Zero-range trimers of one atom each of ⁸⁸Sr, ⁴¹K and ⁴⁰K

One atom each of ⁸⁸Sr, ⁴¹K and ⁴⁰K are at rest in the continuum, with orbital angular momentum L = 0. Units are such that ħ²/2m = 5/11, 40/41 and 1. The ⁸⁸Sr–⁴⁰K and ⁴¹K–⁴⁰K pairs alone have zero-range s-wave forces, which act only while the third particle's wave number q is below Λ = 1. The scattering length is a₁ = −20, −200, −3000, ∞, 5000, 100 or 10 for the first, with a₂ = ∞. Enclose the trimers' energies E = −B.

Bounds and ranges are rounded outwards (lower ends down, upper ends up), with λ and each entry of Schur's maximum rounded up. Percentage excesses come from the printed bounds.

Counting levels. Below the dimer threshold, the number of levels under −B equals the number of eigenvalues above 1 of the Skorniakov–Ter-Martirosian kernel K(q, q′) on 0 < q < Λ (Birman–Schwinger). With k = ħ²/2m, a pair ij and its spectator l have kinetic energy κp² + νq², where κ = kᵢ + kⱼ and ν = kₗ + kᵢkⱼ/κ, and d(q) is the pair's inverse scattering amplitude. Passing a particle k from a pair κ to a pair κ′ contributes w/(π sin φ) times the Legendre function Q₀(z) = artanh(1/z), where sin φ = k/√(κκ′) and w counts the exchanges:
⁸⁸Sr–⁴⁰K has κ = 16/11 and ν ≈ 1.288, so d₁(q) = √(0.8856q² + (11/16)B) − 1/a₁;
⁴¹K–⁴⁰K has κ = 81/41 and ν ≈ 0.9484, so d₂(q) = √(0.4800q² + (41/81)B) − 1/a₂;
w = 1 and sin φ ≈ 0.5899 give K₁₂ ≈ 0.5396 Q₀[((81/41)q² + (16/11)q′² + B)/(2qq′)]/√(d₁(q) d₂(q′)).
K is symmetric, and its other blocks vanish. These decimals are rounded, and everything is calculated from the unrounded κ, ν and sin φ.

Scale invariance. At B = 1/a = 0 and without the cut-off, each block multiplies q^(is − 1/2) by 2w sinh(φs)/[s sin 2φ cosh(πs/2)], with q measured in units of √κ. At s = 0 these form the matrix [0, 1.3246; 1.3246, 0], whose top eigenvalue is at most λ = 1.325. It falls to 1 at s₀ ∈ [0.51694, 0.51695], so when every a is infinite there is an Efimov tower, with energy ratios tending to exp(2π/s₀) ≈ 1.90×10⁵. Since Q₀ is positive and falls as B grows, Schur's test rules out levels below −B if d(q) ≥ λq√(ν/κ) for all q < Λ. Take a₁ = −200. The worst q is Λ, so B ≤ max of κ(λΛ√(ν/κ) + 1/a)² − νΛ², that is of 0.956 and 0.717.

Sharper tests. A trace of K² or K⁴ below 1 also excludes levels. For two-sided bounds, K is interpolated at n Gauss points on each of about 12 panels (more at shallower depths). Analyticity bounds the error in the Hilbert–Schmidt norm by a δ ∝ 3⁻ⁿ, and no eigenvalue moves by more. For the lowest level:
test | B ≥ | B ≤ | its excess over the best lower bound | time
Schur's test | – | 0.956 | 2.3×10⁶% | <0.01 s
tr K² < 1 | – | 0.0153 | 36763% | 0.08 s
tr K⁴ < 1 | – | 0.00231 | 5466% | 0.09 s
n = 7, δ ≈ 0.22 | – | 0.0106 | 25439% | 0.09 s
n = 10, δ ≈ 0.0081 | 1.0×10⁻⁵ | 9.8×10⁻⁵ | 136% | 0.4 s
n = 14, δ ≈ 0.00010 | 4.12×10⁻⁵ | 4.18×10⁻⁵ | 0.71% | 0.3 s
n = 19, δ ≈ 4.1×10⁻⁷ | 4.15046×10⁻⁵ | 4.15080×10⁻⁵ | 0.0082% | 0.6 s
At that level K's largest eigenvalues in size are about 1.000, −1.000, −0.555, 0.555 and −0.282; all but the 1 are slack in the traces. As the depth below threshold shrinks, the three highest eigenvalues rise (uncertified; the trace runs over all, unrounded):
depth | first | second | third | tr K²
0.004 | 0.7968 | 0.2867 | 0.0970 | 1.456
0.0004 | 0.9308 | 0.4412 | 0.1909 | 2.212
4×10⁻⁵ | 1.001 | 0.5568 | 0.2831 | 2.839
4×10⁻⁶ | 1.029 | 0.6226 | 0.3517 | 3.254
4×10⁻⁷ | 1.037 | 0.6488 | 0.3892 | 3.467
4×10⁻⁹ | 1.039 | 0.6573 | 0.4072 | 3.590
4×10⁻¹¹ | 1.039 | 0.6575 | 0.4080 | 3.605

The spectrum, with n = 19 (14 for the last column) and up to five levels. Depths are measured from the threshold.
a₁ | threshold B | depths of the levels | any other is shallower than
−20 | 0 | none found | 1×10⁻⁹
−200 | 0 | [4.150×10⁻⁵, 4.151×10⁻⁵] | 1×10⁻⁹
−3000 | 0 | [0.0001458, 0.0001459] | 1×10⁻⁹
∞ | 0 | [0.0001552, 0.0001553] | 1×10⁻⁹
5000 | 5.818×10⁻⁸ | [0.0001609, 0.0001610]; [2.630×10⁻⁹, 2.631×10⁻⁹] | 1×10⁻⁹
100 | 0.0001455 | [0.0004077, 0.0004078] | 1×10⁻⁸
10 | 0.01455 | [0.0002745, 0.0002746] | 1×10⁻⁶